Second-order bounds on the dipole moment μ_z of H₂CN⁻

H₂CN⁻ is planar (yz), with C–N in that order along the twofold axis z. It has C–H = 1.18 Å, C–N = 1.23 Å and ∠HCN = 128°. Ĥ is the Coulomb Hamiltonian of 10 electrons (6 more are frozen) in 9 orbitals: 4a₁² 1b₂² 5a₁² 1b₁² 2b₂² of Hartree–Fock (RHF) in aug-cc-pVDZ, and the 4 virtual combinations closest to the STO-3G space. Its rounded integrals define a finite-basis problem, not the continuum one. Energies are in Eh, with totals counted from E(RHF) = −93.401 Eh. The Fock levels are 4a₁ −0.518 (47% on C), 1b₂ −0.333 (46% on C), 5a₁ −0.258 (83% on N), 1b₁ −0.169 (55% on C), 2b₂ −0.053 (72% on N), 2b₁ 0.568 (55% on N), 6a₁ 0.772 (51% on H), 3b₂ 0.866 (54% on C) and 7a₁ 1.258 (53% on C). Percentages are uncertified weights of orbitals on sets of like atoms and, below, of vectors in excitations i → a of the RHF determinant (only the largest are listed).

ψ is the lowest of 1408 ¹A₁ states (in C₂v), and A is the dipole moment μ_z, Σqz over all charges q, about the centre of nuclear charge (in D). Operators are projected on these states. Enclose ⟨A⟩ in ψ with a width quadratic in the error of the trial states φ: configuration interaction with at most a given number of unpaired electrons, the seniority. A sharp floor under the second level may be used. Bounds are rounded outwards. Widths are taken from the printed bounds; other table entries, intermediate steps and diagnostics use unrounded values.

As exceptions, shares of the width and ratios quoted in the text come from the printed numbers. The bound s on the sine of φ's angle to ψ is rounded up.

The one-electron matrix of A has the rounded eigenvalues −5.35, −3.61, −3.52, −0.41, 2.07, 2.23, 4.07, 6.11, 6.16, and the frozen electrons add −4.75. Filling the unrounded ones from either end with 5 pairs gives A₋ = −26.4 ≤ A ≤ A₊ = 36.6. The second ¹A₁ level (64% 1b₁ → 2b₁), rounded down, is β = 0.352. A verified Cholesky factorization of Ĥ − β plus a rank-one term proves that only ψ lies below it (this step needs the whole matrix, and is not timed below). Let E and a be the means in φ, r = (Ĥ − E)φ, σ = ‖r‖ and f = (A − a)φ. By Temple and Eckart, the sine of φ's angle to ψ is at most s = σ/√(σ² + (β − E)²).

For x ⊥ φ, subtracting [Ĥ, |x⟩⟨φ| − |φ⟩⟨x|] from A leaves ⟨A⟩ unchanged since ψ is an eigenstate (the hypervirial theorem). In φ, the mean becomes a′ = a − 2⟨r, x⟩ and the spread ρ = ‖f − Kx‖, where K is Ĥ − E projected off φ. Splitting ψ along and across φ then puts ⟨A⟩ between a′ ∓ 2sρ + s²(A∓ − a′ ∓ 2σ‖x‖), and solving Kx ≈ f removes the term linear in s.

Seniority 4 has E = −0.0939 and σ = 0.04103, so s = 0.04103/√(0.04103² + 0.4459²) ≈ 0.0917. It has a = −2.128, ‖f‖ = 5.653 and ⟨r, f⟩ = 0.00731. On f, K has mean 0.83840 and root mean square 0.87692, so the best multiple is x = (0.83840/0.87692²) f = 1.09 f, with ρ = 5.653×√(1 − (0.83840/0.87692)²) ≈ 1.66. With x minimizing ρ among m vectors f, Kf, …:
m | ms | ρ | ‖x‖ | a′ | 2sρ | lower | upper
0 | – | 5.65 | 0 | −2.128 | 1.04 | −3.4 | −0.7
1 | 5 | 1.66 | 6.16 | −2.144 | 0.304 | −2.7 | −1.5
2 | 11 | 1.03 | 6.82 | −2.137 | 0.190 | −2.54 | −1.61
4 | 18 | 0.343 | 7.39 | −2.140 | 0.0629 | −2.42 | −1.74
8 | 26 | 0.0629 | 7.52 | −2.141 | 0.0115 | −2.37 | −1.79
16 | 38 | 0.00152 | 7.53 | −2.141 | 0.000278 | −2.36 | −1.81
32 | 59 | 1.99×10⁻⁷ | 7.53 | −2.141 | 3.64×10⁻⁸ | −2.36 | −1.81

At m = 8 the bounds are −2.141 − 0.0115 − 0.00840×(24.26 + 0.62) and −2.141 + 0.0115 + 0.00840×(38.74 + 0.62). The two terms in ρ are then 4.0% of the width, against 77% at m = 0. The last x is 40% 1b₁ → 2b₁, 37% 2b₂ → 3b₂ and 5.5% 5a₁ → 6a₁, and its largest contributions to a′ − a are −0.0075 (5a₁ 1b₁ 2b₂ → 2b₁ 3b₂ 7a₁), −0.0041 (5a₁ 1b₁ 2b₂ → 2b₁ 6a₁ 3b₂) and −0.0031 (1b₂ 5a₁ 1b₁ → 2b₁ 3b₂ 7a₁).

Diagonalization gives −2.14, from which these errors are counted. Each row uses the first m within 15% of its best width, and the last column divides its width by 0.120, the distance from RHF's −2.260 to the uncertified true −2.140 (A₋ or A₊ marks a bound no better than that):
φ | dimension | σ | s | error of a | of the last a′ | width at m = 0 | m used | lower | upper | relative width
RHF | 1 | 0.395 | 0.747 | −0.12 | −0.068 | 56 | 1 | −24 | 28 | 430
seniority 0 | 126 | 0.287 | 0.586 | −0.11 | −0.037 | 37 | 2 | −14 | 15 | 240
seniority 2 | 476 | 0.272 | 0.559 | −0.12 | −0.021 | 34 | 2 | −13 | 13 | 220
seniority 4 | 1036 | 0.0410 | 0.0917 | 0.013 | −0.00074 | 2.7 | 8 | −2.37 | −1.79 | 4.8
seniority 6 | 1366 | 0.0227 | 0.0508 | −0.00013 | −0.00016 | 1.4 | 8 | −2.21 | −2.03 | 1.5

From seniority 0 to seniority 6, s falls 12-fold, the plain width 26-fold and the corrected one 160-fold. The RHF value, −2.2596, is first excluded by seniority 6, and that proves that correlation in this space raises ⟨A⟩ by 0.04 to 0.23 D. ⟨A⟩ is negative, as seniority 4 is the first to prove. Of the uncertified shift, 0.120, changes of occupation (chiefly 1b₁ −0.056, 2b₂ −0.020, 2b₁ +0.061, 6a₁ +0.028 and 3b₂ +0.030) supply 0.135. The other −0.015 is off-diagonal, A_pq times the density matrix, with its largest terms from 2b₂–3b₂ (2×2.78×0.0468 ≈ 0.26), 1b₁–2b₁ (2×2.86×(−0.0401) ≈ −0.23) and 5a₁–7a₁ (2×1.74×0.0119 ≈ 0.041).

Changing C–N from 1.23 Å, with new orbitals, seniority 6 gives:
C–N | RHF | range | s | m | ρ | a′ | lower | upper
1.10 Å | −1.34 | [−24.9, 34.6] | 0.036 | 8 | 0.027 | −1.210 | −1.243 | −1.162
1.40 Å | −2.78 | [−28, 39.2] | 0.073 | 8 | 0.092 | −2.76 | −2.91 | −2.52
1.70 Å | −2.47 | [−30.7, 43.1] | 0.12 | 8 | 0.13 | −2.8 | −3.3 | −2.1
2.00 Å | −2.19 | [−34.1, 46.4] | 0.18 | 4 | 0.49 | −2.7 | −3.9 | −0.9

So ⟨A⟩ falls at each step up to 1.40 Å.